A one-dimensional cluster A₃B₂ with contact forces

The real line holds three bosons A of mass 1 and two bosons B of mass 9. H = Σpᵢ²/2mᵢ + Σgᵢⱼδ(xᵢ − xⱼ) over ten pairs (ħ = 1), where g(AA) = −1, g(AB) = −1 and g(BB) = −2. Is A₃B₂ stable, and where is the bottom E of its spectrum?

Decimal bounds, including those on the margin of stability, are rounded outwards (lower ones down, upper ones up). Percentages come from the printed bounds.

A pair of reduced mass μ has the cusp exp(−κ|x|), with κ = −μg: κ(AA) = 1 × 1/2 = 1/2, κ(AB) = 1 × 9/10 = 9/10 and κ(BB) = 2 × 9/2 = 9. So A₂ is bound at −½ × 1/2 × 1 = −1/4, AB is bound at −½ × 9/10 × 1 = −9/20 and B₂ is bound at −½ × 9 × 2 = −9.

Hall–Post: the internal kinetic energy is the sum of the pairs' relative ones with weights (mᵢ + mⱼ)/21, and each weight divides that pair's energy. That gives E ≥ −3 × (1/4)/(2/21) − 6 × (9/20)/(10/21) − 9/(6/7) = −4809/200 = −24.0450.

Barta: E is at least the least Hψ/ψ of any positive ψ. The product ψ of the ten cusps cancels every δ, and decays in each gap at the rate a = Σκ of the pairs spanning it. With vᵢ = −∂ᵢ ln ψ/mᵢ, the six orderings up to reflection have
ordering | a | v | Hψ/ψ = −Σ½mv² | probability, rounded to sum to 1
AAABB | 14/5, 23/5, 27/5, 117/10 | −14/5, −9/5, −4/5, −7/10, 13/10 | −98/25 − 81/50 − 8/25 − 441/200 − 1521/200 = −1567/100 | 0.2705
AABAB | 14/5, 23/5, 127/10, 117/10 | −14/5, −9/5, −9/10, 1, 13/10 | −98/25 − 81/50 − 729/200 − 1/2 − 1521/200 = −1729/100 | 0.1150
AABBA | 14/5, 23/5, 127/10, 14/5 | −14/5, −9/5, −9/10, 11/10, 14/5 | −98/25 − 81/50 − 729/200 − 1089/200 − 98/25 = −371/20 | 0.4807
ABAAB | 14/5, 127/10, 127/10, 117/10 | −14/5, −11/10, 0, 1, 13/10 | −98/25 − 1089/200 − 1/2 − 1521/200 = −1747/100 | 0.0417
ABABA | 14/5, 127/10, 127/10, 14/5 | −14/5, −11/10, 0, 11/10, 14/5 | −98/25 − 1089/200 − 1089/200 − 98/25 = −1873/100 | 0.0871
BAAAB | 117/10, 127/10, 127/10, 117/10 | −13/10, −1, 0, 1, 13/10 | −1521/200 − 1/2 − 1/2 − 1521/200 = −1621/100 | 0.0050
The least value, in ABABA, proves E ≥ −1873/100 = −18.7300. The probabilities go as 1/Πa, halved for ABABA and BAAAB with no separate mirror image, and averaging with their unrounded values gives E ≤ −17.5848.

The v need not be a gradient. Squaring ∂ᵢ + mᵢvᵢ proves E ≥ −max Σ½mv² whenever the separation speeds of two neighbours, before and after their exchange, add up to at least −2g: 2 for AA, 2 for AB and 4 for BB. The optimum rounds to this, with v reversed and negated in mirror images.
ordering | v | Σ½mv²
AAABB | −3.09, −2.09, −1.09, −0.65, 1.35 | 17.65465
AABAB | −2.92, −1.92, −0.87, 0.69, 1.33 | 17.71055
AABBA | −2.78, −1.78, −0.88, 1.12, 2.48 | 17.6532
ABAAB | −2.75, −1.11, −0.16, 0.84, 1.34 | 17.7715
ABABA | −2.6, −1.1, 0, 1.1, 2.6 | 17.65
BAAAB | −1.36, −1, 0, 1, 1.36 | 17.6464
In AABBA, for instance, AA has 2 × 1 = 2, AB has 0.9 + 1.1 = 2 with ABABA, BB has 2 × 2 = 4 and BA has 1.36 + 0.64 = 2 with AABAB. Hence E ≥ −17.7715.

For an upper bound, let the rate in a gap depend freely on the two groups that it separates: a = 2.7 for A–A₂B₂, 11.9 for B–A₃B, 4.6 for A₂–AB₂, 12.7 for AB–A₂B and 5.8 for B₂–A₃.
ordering | probability, rounded to sum to 1 | v | Σ½mv² | contacts Σga
AAABB | 0.2489 | −2.7, −1.9, −1.2, −61/90, 119/90 | 16.10 | −2.7 − 4.6 − 5.8 − 23.8 = −36.9
AABAB | 0.1136 | −2.7, −1.9, −0.9, 0.8, 119/90 | 17.28 | −2.7 − 4.6 − 12.7 − 11.9 = −31.9
AABBA | 0.5009 | −2.7, −1.9, −0.9, 10/9, 2.7 | 18.30 | −2.7 − 4.6 − 25.4 − 2.7 = −35.4
ABAAB | 0.0412 | −2.7, −10/9, 0, 0.8, 119/90 | 17.39 | −2.7 − 12.7 − 12.7 − 11.9 = −40
ABABA | 0.0907 | −2.7, −10/9, 0, 10/9, 2.7 | 18.40 | −2.7 − 12.7 − 12.7 − 2.7 = −30.8
BAAAB | 0.0047 | −119/90, −0.8, 0, 0.8, 119/90 | 16.37 | −11.9 − 12.7 − 12.7 − 11.9 = −49.2
The unrounded entries give E ≤ −17.6136, and sums of 3, 8 and 24 such functions, with identical particles told apart and then symmetrized, give −17.6281, −17.6365 and −17.6384 (4.5 s).

Against E ≤ −17.6384, relative gaps are 36% for Hall–Post, 6.2% for Barta and 0.15% for the unrounded v, whose bound is −17.6643 (20 ms). Uncertified, the optimum's multipliers (and the trial state) give probability 0.527 (0.512) to AABBA, 0.220 (0.237) to AAABB and 0.109 (0.111) to AABAB, the trial state's three likeliest orderings, while ⟨δ⟩ is 1.42 (1.41) for AA, 2.08 (2.08) for AB and 9.28 (9.29) for BB.

The same bound on the fragments gives thresholds of at least −13.5320 for A + A₂B₂, at least −10.9751 for A₂ + AB₂, −10 for B₂ + A₃, at least −3.5313 for B + A₃B and at least −1.9939 for AB + A₂B. So A₃B₂ is stable, by at least 4.1064, or about 23% of |E|.